Two-electron density-matrix bounds for triplet PS⁻, (12e, 8o)

The bond length is set to 2.01 Å. H is the Coulomb Hamiltonian of 12 electrons in the 8 natural orbitals of a ³A₂ CASSCF/cc-pVDZ solution, with 10 inner orbitals (6 a₁, 2 b₁, 2 b₂) kept full. This finite model is defined by its integrals in double precision, and its lower bounds say nothing about the continuum.

Orbitals (C2v labels; main atomic weights):
1 (a₁): mainly s (σ); S 3s 79%, P 3s 16%
2 (a₁): σ on P; P 3s 70%, S 3s 12%
3 (b₁), 4 (b₂): π; S 3p 75%, P 3p 24%
5 (a₁): σ; S 3p 56%, P 3p 41%
6 (b₁), 7 (b₂): π*; P 3p 75%, S 3p 24%
8 (a₁): σ*; P 3p 46%, S 3p 35%

The determinant Φ with occupations |22222110⟩ and unpaired spins up lies at −738.2870 hartree. E is H's lowest triplet eigenvalue, in millihartree (mEh) from there, and −E will be called the correlation energy. How closely does each positivity condition bound E, and what does it forbid?

Energy bounds are rounded outwards (lower ones down, upper ones up). The gaps and percentages that follow come from the printed numbers, and are rounded down where marked ≥.

⟨H⟩ is linear in the one- and two-electron density matrices (the moments), so its minimum under conditions that every state obeys is a lower bound, here certified in interval arithmetic. The minimizing moments are called the optimum. With annihilators a, occupations n = a†a and their total N, ⟨B†B⟩ ≥ 0 for any linear combination B of monomials aa (D), a†a† (Q) or a†a (G). For aaa (T1) or a†aa (T2), the three-electron terms cancel in ⟨B†B + BB†⟩ ≥ 0. With S_z = S = 1, the sum rules are ⟨X(N↑ − 7)⟩ = ⟨X(N↓ − 5)⟩ = ⟨XS₊⟩ = 0 for X = 1 or a†a. They fix 21 ↑↑, 35 ↑↓ and 10 ↓↓ electron pairs, and 0, 3 and 3 hole pairs. The 876 distinct moments fill blocks of these sizes.
operators | A₁ | A₂ | B₁ | B₂
D, Q, ΔS_z = 0 | 24 | 8 | 16 | 16
D, Q, ΔS_z = ±1 | 8 | 4 | 8 | 8
G, ΔS_z = 0 | 48 | 16 | 32 | 32
G, ΔS_z = ±1 | 24 | 8 | 16 | 16
T1, ΔS_z = ±1/2 | 64 | 48 | 56 | 56
T1, ΔS_z = ±3/2 | 12 | 16 | 14 | 14
T2, ΔS_z = ±1/2 | 224 | 144 | 184 | 184
T2, ΔS_z = ±3/2 | 64 | 48 | 56 | 56

H couples Φ by V = 88 mEh to a function with occupations |22121211⟩ that lies Δ = 737 above it, so those two alone reach about Δ/2 − √(V² + Δ²/4) = −10. Full CI (96 ³A₂ functions) gives a state Ψ with the leading weights |22222110⟩ 0.961, |22121211⟩ 0.0095, |22211121⟩ 0.0095, |22112220⟩ 0.0079, |22220112⟩ 0.0059, |21222111⟩ 0.0018 and occupations 1.999, 1.996, 1.981, 1.981, 1.967, 1.019, 1.019, 0.039. Ψ proves E ≤ −34.0094 and is numerically exact, so a lower bound's gap to that is its own slack. Among cheaper upper bounds, CISD (47 functions) gives −32.28 and CISDT (84 functions) gives −33.70, with excitations counted by orbital occupations.

In the ladder, Pauli caps each spin orbital at one electron. An eigenvalue is the least value of a condition's mean square over B with coefficients of norm 1, and the last column has those below −10⁻⁵ of the next two conditions, at each optimum.
conditions | E ≥ | gap | gap over −E | seconds | eigenvalues
D | −9590 | 9555.9906 | 28098% | 0.3 | Q −4.8, G −30
D+Pauli | −6113 | 6078.9906 | 17874% | 0.3 | Q −1.0, G −8.1
DQ | −120.4 | 86.3906 | 254% | 0.4 | G −0.44, T1 −0.20
DG | −44.29 | 10.2806 | 30% | 0.5 | Q −0.027, T1 −0.012
DQG | −34.986 | 0.9766 | 2.9% | 0.6 | T1 −0.0010, T2 −0.0019
DQG+T1 | −34.800 | 0.7906 | 2.3% | 1 | T2 −0.0015
DQG+T2 | −34.0349 | 0.0255 | 0.075% | 6.8 | –
DQG+T1+T2 | −34.0349 | 0.0255 | 0.075% | 7.7 | –

D alone lets orbital 2 [σ on P] hold 5.76 electrons, and Pauli closes 36% of the D gap.

The D+Pauli optimum violates Q, for example on orbitals 2 [σ on P] and 3 [π]. For B = a†₂↑a†₃↑, B†B = (1−n₂↑)(1−n₃↑) = 1 − n₂↑ − n₃↑ + n₂↑n₃↑ has the rounded mean 0.000 in Ψ, but −0.772 in that optimum. In all, Q closes 99% of the D+Pauli gap. Imposing this inequality alone gives E ≥ −6101, or 0.2% of the gain from Q. All of Q on these 2 orbitals gives E ≥ −6049, or 1.1% of that gain.

The DQ optimum violates G, for example on orbitals 3 [π], 5 [σ], 6 [π*] and 8 [σ*]. Take B₁ = a†₆↓a₃↓, B₂ = a†₅↑a₈↑ and B₃ = a†₅↓a₈↓.
rounded mean of | Ψ | DQ
B₁†B₁ = n₃↓(1−n₆↓) = n₃↓ − n₃↓n₆↓ | 0.980 | 0.897
B₂†B₂ = (1−n₅↑)n₈↑ = n₈↑ − n₅↑n₈↑ | 0.018 | 0.084
B₃†B₃ = (1−n₅↓)n₈↓ = n₈↓ − n₅↓n₈↓ | 0.015 | 0.084
B₁†B₂ = a†₃↓a₆↓a†₅↑a₈↑ = a†₃↓a†₅↑a₈↑a₆↓ | 0.072 | 0.273
B₁†B₃ = a†₃↓a₆↓a†₅↓a₈↓ = a†₃↓a†₅↓a₈↓a₆↓ | 0.064 | 0.273
B₂†B₃ = a†₈↑a₅↑a†₅↓a₈↓ = −a†₅↓a†₈↑a₈↓a₅↑ | 0.010 | 0.001
For B = B₁ − 2B₂ − 2B₃, the last column gives ⟨B†B⟩ = 0.897 + 4×0.084 + 4×0.084 − 4×0.273 − 4×0.273 + 8×0.001 = −0.607, against 0.648 in Ψ. In all, G closes 99% of the DQ gap. Imposing this 3×3 block alone gives E ≥ −112.6, or 9.1% of the gain from G. All of G on these 4 orbitals gives E ≥ −83.9, or 43% of that gain.

The DG optimum violates Q, for example on orbitals 5 [σ] and 8 [σ*]. For B = a†₅↑a†₈↑, B†B = (1−n₅↑)(1−n₈↑) = 1 − n₅↑ − n₈↑ + n₅↑n₈↑ has the rounded mean 0.000 in Ψ, but −0.009 in that optimum. In all, Q closes 91% of the DG gap. Imposing this inequality alone gives E ≥ −43.68, or 6.6% of the gain from Q. All of Q on these 2 orbitals gives E ≥ −43.39, or 9.7% of that gain.

The DQG optimum violates T1, for example on orbitals 2 [σ on P], 3, 4 [π], 6, 7 [π*] and 8 [σ*]. Take B₁ = a₄↓a₃↓a₂↓, B₂ = a₈↓a₇↓a₆↓, B₃ = a₇↓a₆↓a₂↓ and B₄ = a₇↓a₃↓a₂↓, with {B₁†, B₂} = 0 (braces are anticommutators).
rounded mean of | Ψ | DQG
{B₁†, B₁} = n₂↓n₃↓n₄↓ + (1−n₂↓)(1−n₃↓)(1−n₄↓) = 1 − n₂↓ − n₃↓ − n₄↓ + n₂↓n₃↓ + n₂↓n₄↓ + n₃↓n₄↓ | 0.96884 | 0.96851
{B₂†, B₂} = n₆↓n₇↓n₈↓ + (1−n₆↓)(1−n₇↓)(1−n₈↓) | 0.96258 | 0.96224
{B₃†, B₃} = n₂↓n₆↓n₇↓ + (1−n₂↓)(1−n₆↓)(1−n₇↓) | 0.01037 | 0.01074
{B₄†, B₄} = n₂↓n₃↓n₇↓ + (1−n₂↓)(1−n₃↓)(1−n₇↓) | 0.00987 | 0.00987
{B₁†, B₃} = [n₂↓ + (1−n₂↓)]a†₃↓a†₄↓a₇↓a₆↓ = a†₃↓a†₄↓a₇↓a₆↓ | 0.08809 | 0.09580
{B₁†, B₄} = [n₂↓n₃↓ − (1−n₂↓)(1−n₃↓)]a†₄↓a₇↓ = −(1 − n₂↓ − n₃↓)a†₄↓a₇↓ | 0.00330 | 0.00667
{B₂†, B₃} = [n₆↓n₇↓ − (1−n₆↓)(1−n₇↓)]a†₈↓a₂↓ = −(1 − n₆↓ − n₇↓)a†₈↓a₂↓ | −0.02072 | −0.02158
{B₂†, B₄} = −[n₇↓ + (1−n₇↓)]a†₆↓a†₈↓a₃↓a₂↓ = −a†₆↓a†₈↓a₃↓a₂↓ | 0.00537 | 0.00443
{B₃†, B₄} = [n₂↓n₇↓ − (1−n₂↓)(1−n₇↓)]a†₆↓a₃↓ = −(1 − n₂↓ − n₇↓)a†₆↓a₃↓ | 0.00305 | 0.00426
For B = 3B₁ − B₂ − 28B₃ + 10B₄, the last column gives ⟨B†B + BB†⟩ = 9×0.96851 + 0.96224 + 784×0.01074 + 100×0.00987 − 168×0.09580 + 60×0.00667 − 56×0.02158 − 20×0.00443 − 560×0.00426 = −0.29089, against 1.22238 in Ψ. In all, T1 closes 19% of the DQG gap. Imposing this 4×4 block alone gives E ≥ −34.981, or 2.7% of the gain from T1. All of T1 on these 6 orbitals gives E ≥ −34.978, or 4.3% of that gain.

The DQG optimum violates T2, for example on orbitals 2 [σ on P], 5 [σ] and 8 [σ*]. Take B₁ = a†₈↑a₅↓a₂↓ and B₂ = a†₈↑a₈↓a₅↓.
rounded mean of | Ψ | DQG
{B₁†, B₁} = n₂↓n₅↓(1−n₈↑) + (1−n₂↓)(1−n₅↓)n₈↑ = n₈↑ + n₂↓n₅↓ − n₂↓n₈↑ − n₅↓n₈↑ | 0.96934 | 0.96836
{B₂†, B₂} = n₅↓(1−n₈↑)n₈↓ + (1−n₅↓)n₈↑(1−n₈↓) | 0.00088 | 0.00020
{B₁†, B₂} = −[n₅↓(1−n₈↑) − (1−n₅↓)n₈↑]a†₂↓a₈↓ = −(n₅↓ − n₈↑)a†₂↓a₈↓ | −0.02011 | −0.01991
In the last column the cross term's size exceeds the Cauchy–Schwarz limit √(0.96836×0.00020) = 0.01392. For B = B₁ + 34B₂, ⟨B†B + BB†⟩ = 0.96836 + 1156×0.00020 − 68×0.01991 = −0.15432, against 0.61914 in Ψ. In all, T2 closes 97% of the DQG gap. Imposing this 2×2 block alone gives E ≥ −34.982, or 0.4% of the gain from T2. All of T2 on these 3 orbitals gives E ≥ −34.963, or 2.4% of that gain.

T2 closes 97% of the DQG+T1 gap. Its eigenvalue −0.0015 at that optimum belongs to B = 0.42 n₈↓a₅↓ + 0.37 a†₂↓a₈↓a₅↓ − 0.36 a†₆↓a₈↓a₃↓ + 0.36 a†₇↓a₈↓a₄↓ − 0.22 n₂↓a₈↓ + …

The optima's moments, here and above, are uncertified. In this selection, n with no arrow counts both spins, and S is an orbital's spin.
rounded mean of | Ψ | DQG+T1+T2 | DQG+T1 | DQG | DQ
n₁ | 1.999 | 1.999 | 1.999 | 1.999 | 1.999
n₂ | 1.996 | 1.996 | 1.995 | 1.995 | 1.986
n₃, n₄ | 1.981 | 1.981 | 1.979 | 1.979 | 1.898
n₅ | 1.967 | 1.967 | 1.965 | 1.965 | 1.832
n₆, n₇ | 1.019 | 1.019 | 1.021 | 1.021 | 1.103
n₈ | 0.039 | 0.039 | 0.041 | 0.042 | 0.181
a†₈↑a†₈↓a₅↓a₅↑ | −0.077 | −0.077 | −0.080 | −0.082 | −0.271
a†₈↑a†₈↓a₂↓a₂↑ | −0.032 | −0.032 | −0.035 | −0.036 | −0.037
a†₈↑a†₈↓a₁↓a₁↑ | −0.018 | −0.018 | −0.019 | −0.019 | −0.013
S₆·S₇ | 0.243 | 0.243 | 0.242 | 0.242 | 0.217
S₅·S₈ | −0.014 | −0.014 | −0.015 | −0.014 | −0.001

So −34.0349 ≤ E ≤ −34.0094. CISD provably holds at least 32.28/34.986 ≥ 92.2% of the correlation energy by DQG, and 32.28/34.0349 ≥ 94.8% by DQG+T1+T2.